Casimir bounds for Fe₁₂ as a ring of 11 with one edge capped

All 12 sites are Fe³⁺ (s = 5/2). H = Σ J Sᵢ·Sⱼ over 13 bonds (model values, cm⁻¹):
J = 40 on 1–12, 2–12
J = 20 on 1–2, 3–4, 4–5, 6–7, 7–8, 9–10, 10–11
J = 10 on 1–11, 2–3, 5–6, 8–9
Bound E₀, the lowest of its 2.2×10⁹ energies, by splitting H into solvable pieces.

Bounds are rounded outwards (lower ones down, upper ones up). Gaps, the slack and its shares come from the printed numbers.

If H is a sum of pieces, E₀ is at least the sum of their lowest eigenvalues. S(A) sums the spins on the sites A, so S(A)² = Σ s(s+1) + 2Σ Sᵢ·Sⱼ. Two such spins of sizes a and b, coupled to c (written a ⊗ b → c), have S(A)·S(B) = [c(c+1) − a(a+1) − b(b+1)]/2. Images are under (1 2)(3 11)(4 10)(5 9)(6 8).

Minimizing each bond, E₀ ≥ −7×20×(5/2)×(5/2 + 1) − 4×10×(5/2)×(5/2 + 1) − 2×40×(5/2)×(5/2 + 1) = −2275. That would need S₁·S(2,11,12) = −3×8.75 = −26.25, below its minimum −21.25.

A star is a site with some of its neighbours. A linear program shares the couplings among stars:
  10 S₁·S(2,11,12) ≥ −10×(5/2)×(15/2 + 1) = −212.5; likewise S₂·S(1,3,12)
  20 S₄·S(3,5) ≥ −20×(5/2)×(5 + 1) = −300; likewise S₁₀·S(9,11)
  10 S₆·S(5,7) ≥ −10×(5/2)×(5 + 1) = −150; likewise S₈·S(7,9)
  10 S₇·S(6,8) ≥ −10×(5/2)×(5 + 1) = −150
  30 S₁₂·S(1,2) ≥ −30×(5/2)×(5 + 1) = −450
Pairs in several pieces get their full J: 2×10 = 20 on 1–2, 6–7; 30 + 10 = 40 on 1–12 (and pairs equivalent by symmetry). So E₀ ≥ −2×212.5 − 2×300 − 2×150 − 150 − 450 = −1925. No weights do better: ⟨Sᵢ·Sⱼ⟩ = −7.5 on 1–2, 1–12, 2–12, 5–6, 6–7, 7–8, 8–9; −6.25 on 1–11, 2–3, 4–5, 9–10; −8.75 on 3–4, 10–11 obeys all such inequalities at this energy. But it makes S(1,2,12)² = 26.25 + 2×(−3×7.5) = −18.75, below its minimum 0.75.

Adding triangles:
  10 S(1,2,12)² ≥ 10×(1/2)×(3/2) = 7.5
  10 S₃·S(2,4) ≥ −10×(5/2)×(5 + 1) = −150; likewise S₁₁·S(1,10)
  10 S₄·S(3,5) ≥ −10×(5/2)×(5 + 1) = −150; likewise S₁₀·S(9,11)
  10 S₅·S(4,6) ≥ −10×(5/2)×(5 + 1) = −150; likewise S₉·S(8,10)
  20 S₇·S(6,8) ≥ −20×(5/2)×(5 + 1) = −300
  20 S₁₂·S(1,2) ≥ −20×(5/2)×(5 + 1) = −300
Pairs in several pieces get their full J: 2×20 = 40 on 1–12; 2×10 = 20 on 3–4, 4–5 (and pairs equivalent by symmetry). Subtract the squares' s(s+1) terms, 30×8.75 = 262.5. So E₀ ≥ 7.5 − 2×150 − 2×150 − 2×150 − 300 − 300 − 262.5 = −1755.

S(A)², S(B)² and S(A)·S(B) commute, so mixed pieces are solvable too, bonded or not:
  10 S₃·S(2,4) ≥ −10×(5/2)×(5 + 1) = −150; likewise S₁₁·S(1,10)
  10 S₄·S(3,5) ≥ −10×(5/2)×(5 + 1) = −150; likewise S₁₀·S(9,11)
  10 S₅·S(4,6) ≥ −10×(5/2)×(5 + 1) = −150; likewise S₉·S(8,10)
  20 S₇·S(6,8) ≥ −20×(5/2)×(5 + 1) = −300
  40 S₁₂·S(1,2) + 10 S(1,2)² is least at 5/2 ⊗ 5 → 5/2: 40×(−15) + 10×30 = −300
Pairs in several pieces get their full J: 2×10 = 20 on 3–4, 4–5 (and pairs equivalent by symmetry). Subtract the squares' s(s+1) terms, 20×8.75 = 175. So E₀ ≥ −2×150 − 2×150 − 2×150 − 300 − 300 − 175 = −1675.

Any state's mean energy bounds E₀ from above. A collinear state with 3, 5, 7, 9, 11, 12 down frustrates 1–2 and gives −2×250 − 6×125 − 4×62.5 + 125 = −1375. In a coupled state Sᵢ acts as gᵢS(A) (projection theorem), with g = 1 at first. Joining A to B adds the energy K times the product S(A)·S(B), where K = Σ J gᵢgⱼ over the bonds between them:
  Align S(1,2) to 5: g = 1/2, inner bonds 20×6.25 = 125.
  Align S(3,5) to 5: g = 1/2.
  Align S(6,8) to 5: g = 1/2.
  Align S(9,11) to 5: g = 1/2.
  S(6,8) with S₇, 5 ⊗ 5/2 → 5/2: product (8.75 − 30 − 8.75)/2 = −15, K = 2×20×(1/2) = 20, energy −300; g scales by (30 − 15)/8.75 = 12/7 and −5/7.
  S(1,2) with S₁₂, 5 ⊗ 5/2 → 5/2: product (8.75 − 30 − 8.75)/2 = −15, K = 2×40×(1/2) = 40, energy −600; g scales by (30 − 15)/8.75 = 12/7 and −5/7.
  S(1,2,12) with S(6,7,8), 5/2 ⊗ 5/2 → 5: product (30 − 8.75 − 8.75)/2 = 6.25, K = 0, energy 0; g scales by 1/2 and 1/2.
  S(9,11) with S₁₀, 5 ⊗ 5/2 → 5/2: product (8.75 − 30 − 8.75)/2 = −15, K = 2×20×(1/2) = 20, energy −300; g scales by (30 − 15)/8.75 = 12/7 and −5/7.
  S(1,2,6,7,8,12) with S(9,10,11), 5 ⊗ 5/2 → 5/2: product (8.75 − 30 − 8.75)/2 = −15, K = 2×10×(3/7)×(6/7) = 360/49, energy −5400/49; g scales by (30 − 15)/8.75 = 12/7 and −5/7.
  S(1,2,6…12) with S₄, 5/2 ⊗ 5/2 → 5: product (30 − 8.75 − 8.75)/2 = 6.25, K = 0, energy 0; g scales by 1/2 and 1/2.
  S(1,2,4,6…12) with S(3,5), 5 ⊗ 5 → 0: product (0 − 30 − 30)/2 = −30, K = 2×10×(18/49)×(1/2) + 2×20×(1/2)×(1/2) = 670/49, energy −20100/49.
So E₀ ≤ 125 − 2×300 − 600 − 5400/49 − 20100/49 = −78175/49, with S = 0.

method | certified E₀ | relative gap to −1631.1
13 bonds | ≥ −2275.0 | 39%
+ 18 stars | ≥ −1925.0 | 18%
+ 1 triangle | ≥ −1755.0 | 7.6%
8 pieces as above | ≥ −1675.0 | 2.7%
SDP, ⟨O†O⟩ ≥ 0 for O linear in the spins (36 moments, <0.1 s) | ≥ −1925.1 | 18%
SDP, O quadratic (1167 moments, 2 s) | ≥ −1637.0 | 0.36%
collinear | ≤ −1375.0 | 16%
coupled | ≤ −1595.4 | 2.2%
matrix-product state (80 multiplets kept, S = 0, 2 s) | ≤ −1631.1 | 0

Uncertified ⟨Sᵢ·Sⱼ⟩, averaged over images, in the matrix-product state (coupled state in brackets): 5.35 (6.25) on 1–2, −6.90 (−5.51) on 1–11, −7.25 (−7.50) on 1–12, −7.36 (−7.50) on 3–4, −7.39 (−7.50) on 4–5, −6.76 (−5.51) on 5–6, −7.38 (−7.50) on 6–7. The last split's slack, −1631.1 + 1675 = 43.9, divides among its pieces by how far their means in that state (from unrounded correlations) exceed their minima:
piece | mean | minimum | share with images
10 S₅·S(4,6) | −141.5 | −150 | 39%
10 S₃·S(2,4) | −142.6 | −150 | 34%
10 S₄·S(3,5) | −147.5 | −150 | 11%
20 S₇·S(6,8) | −295.1 | −300 | 11%
40 S₁₂·S(1,2) + 10 S(1,2)² | −297.8 | −300 | 5%